Charge transfer with four strictly correlated electrons on 9 sites of a simple cubic lattice

A finite lattice model has four electrons, at most one per site. The sites are A (0,0,0), B (1,0,0), C (0,0,1), D (1,0,1), E (5,2,0), F (6,0,1), G (6,1,1), H (5,2,1), J (6,2,1). The screened pair energy 100 exp(−r/2)/r is rounded to w = 61, 35, 24, 18, 15, 12, 2, 2, 2, 2, 1, 1, 1, 1, 1, 1, 1, 1 at squared distances r² = 1, 2, 3, 4, 5, 6, 20, 21, 25, 26, 27, 29, 30, 36, 37, 38, 40, 41. For 0 ≤ x ≤ 0.7 the mean occupations are ρ = A x, B 0.5, C x, D 0.7 − x, E 0.6, F 0.4, G 0.5, H 0.9 − x, J 0.4. A plan is a mixture of configurations (lists of occupied sites) with these means, and V(x) is the least mean repulsion of any plan.

The pair energies are
   B  C  D E  F  G  H  J
A 61 61 35 1  1  1  1  1
B    35 61 2  2  1  2  1
C       61 1  1  1  1  1
D          2  2  2  2  1
E            12 24 61 35
F               61 15 18
G                  35 61
H                     61

Lower bounds. For a potential u on the sites, let c be the least of repulsion minus summed u over the 126 configurations. Averaging over a plan gives V(x) ≥ c + Σ u_i ρ_i(x), a line of slope u_A + u_C − u_D − u_H. Each u below is optimal at the stated x, and a configuration that attains c is in brackets.
1. At x = 0, u = (2, 29, 2, 30, 52, 0, 32, 81, 57) has c = 76 − 145 = −69 (ADGH) and Σuρ = 178.4 − 107x, so V ≥ 109.4 − 107x.
2. At x = 0.7, u = (58, 33, 32, 7, 17, 0, 20, 28, 31) has c = 90 − 128 = −38 (ABEG) and Σuρ = 79.2 + 55x, so V ≥ 41.2 + 55x.
3. Lines 1 and 2 cross at x ≈ 0.42, where u = (5, 7, 4, 7, 42, 0, 20, 53, 30) has c = 65 − 74 = −9 (ADEG) and Σuρ = 103.3 − 51x, so V ≥ 94.3 − 51x.
4. Lines 1 and 3 cross at x ≈ 0.27, where u = (5, 8, 4, 8, 54, 0, 31, 80, 56) has c = 75 − 123 = −48 (ADEJ) and Σuρ = 151.9 − 79x, so V ≥ 103.9 − 79x.
5. Lines 2 and 3 cross at x ≈ 0.50, where u = (57, 32, 31, 7, 17, 0, 20, 28, 30) has c = 90 − 126 = −36 (ABEG) and Σuρ = 78.3 + 53x, so V ≥ 42.3 + 53x.
6. Lines 1 and 4 cross at x ≈ 0.20, where u = (2, 29, 1, 29, 51, 0, 31, 80, 56) has c = 76 − 142 = −66 (ADGH) and Σuρ = 175.3 − 106x, so V ≥ 109.3 − 106x.
7. Lines 3 and 4 cross at x ≈ 0.34, where u = (5, 7, 4, 7, 54, 0, 32, 65, 42) has c = 65 − 98 = −33 (ADEG) and Σuρ = 132.1 − 63x, so V ≥ 99.1 − 63x.

Upper bounds. At both ends, and wherever the highest line changes, a plan attains it:
x = 0: 0.3 BEGH + 0.2 DFHJ + 0.1 BDGH + 0.1 BDHJ + 0.1 DEFH + 0.1 DEFJ + 0.1 DEGH costs 0.3·125 + 0.2·99 + 0.1·103 + 0.1·128 + 0.1·94 + 0.1·70 + 0.1·126 = 109.4.
Lines 1 and 6, x = 0.1: 0.3 BEGH + 0.2 DEFJ + 0.1 ADHJ + 0.1 BCGH + 0.1 BDGH + 0.1 DEFH + 0.1 DFHJ costs 0.3·125 + 0.2·70 + 0.1·101 + 0.1·75 + 0.1·103 + 0.1·94 + 0.1·99 = 98.7.
Lines 6 and 4, x = 5.4/27 = 0.2: 0.2 BCGH + 0.2 BEGH + 0.2 DEFJ + 0.1 ADGH + 0.1 ADHJ + 0.1 BEFJ + 0.1 DEFH costs 0.2·75 + 0.2·125 + 0.2·70 + 0.1·76 + 0.1·101 + 0.1·70 + 0.1·94 = 88.1.
Lines 4 and 7, x = 4.8/16 = 0.3: 0.3 BCGH + 0.2 DEFJ + 0.1 ADEJ + 0.1 ADGH + 0.1 AEFH + 0.1 BEFJ + 0.1 BEGH costs 0.3·75 + 0.2·70 + 0.1·75 + 0.1·76 + 0.1·91 + 0.1·70 + 0.1·125 = 80.2.
Lines 7 and 3, x = 4.8/12 = 0.4: 0.4 BCGH + 0.1 ADEG + 0.1 ADEJ + 0.1 AEFH + 0.1 AEFJ + 0.1 BEFJ + 0.1 DEFJ costs 0.4·75 + 0.1·65 + 0.1·75 + 0.1·91 + 0.1·68 + 0.1·70 + 0.1·70 = 73.9.
Lines 3 and 5, x = 52/104 = 0.5: 0.3 AEFJ + 0.3 BCGH + 0.2 BCEG + 0.1 ADEJ + 0.1 ADFH costs 0.3·68 + 0.3·75 + 0.2·64 + 0.1·75 + 0.1·56 = 68.8.
Lines 5 and 2, x = 1.1/2 = 0.55: 0.25 AEFJ + 0.25 BCEG + 0.2 BCGH + 0.1 ACFH + 0.1 ADEJ + 0.05 ABGH + 0.05 ADFJ costs 0.25·68 + 0.25·64 + 0.2·75 + 0.1·80 + 0.1·75 + 0.05·101 + 0.05·58 = 71.45.
x = 0.7: 0.3 BCEG + 0.2 ACFJ + 0.1 ABEJ + 0.1 ABGH + 0.1 ACEG + 0.1 ACFH + 0.1 AEFJ costs 0.3·64 + 0.2·83 + 0.1·101 + 0.1·101 + 0.1·89 + 0.1·80 + 0.1·68 = 79.7.
Mixing neighbouring plans attains it in between, so V is exact throughout. Its greatest sag below its end-to-end chord is 19.39, and relative to that the largest gap was 44% with 2 lines, 11% with 3 and 3.5% with 4 to 6.

At a kink two potentials are optimal, so their difference stops a combination of counts n from fluctuating:
x | slope | in every optimal plan
0.1 | −107 → −106 | n(ABF) = 1
0.2 | −106 → −79 | n(ACE) − 7n(BD) = −6
0.3 | −79 → −63 | n(G) − n(BD) − 14n(J) − 15n(H) = −15, and also n(HJ) = 1
0.4 | −63 → −51 | n(EGHJ) = 2
0.5 | −51 → 53 | 52n(A) + 27n(C) + 25n(B) − 25n(EH) = 27, and also n(AB) = 1
0.55 | 53 → 55 | n(ABCJ) = 2
For any bias b between −51 and 53, V(x) − bx is least at x = 0.5.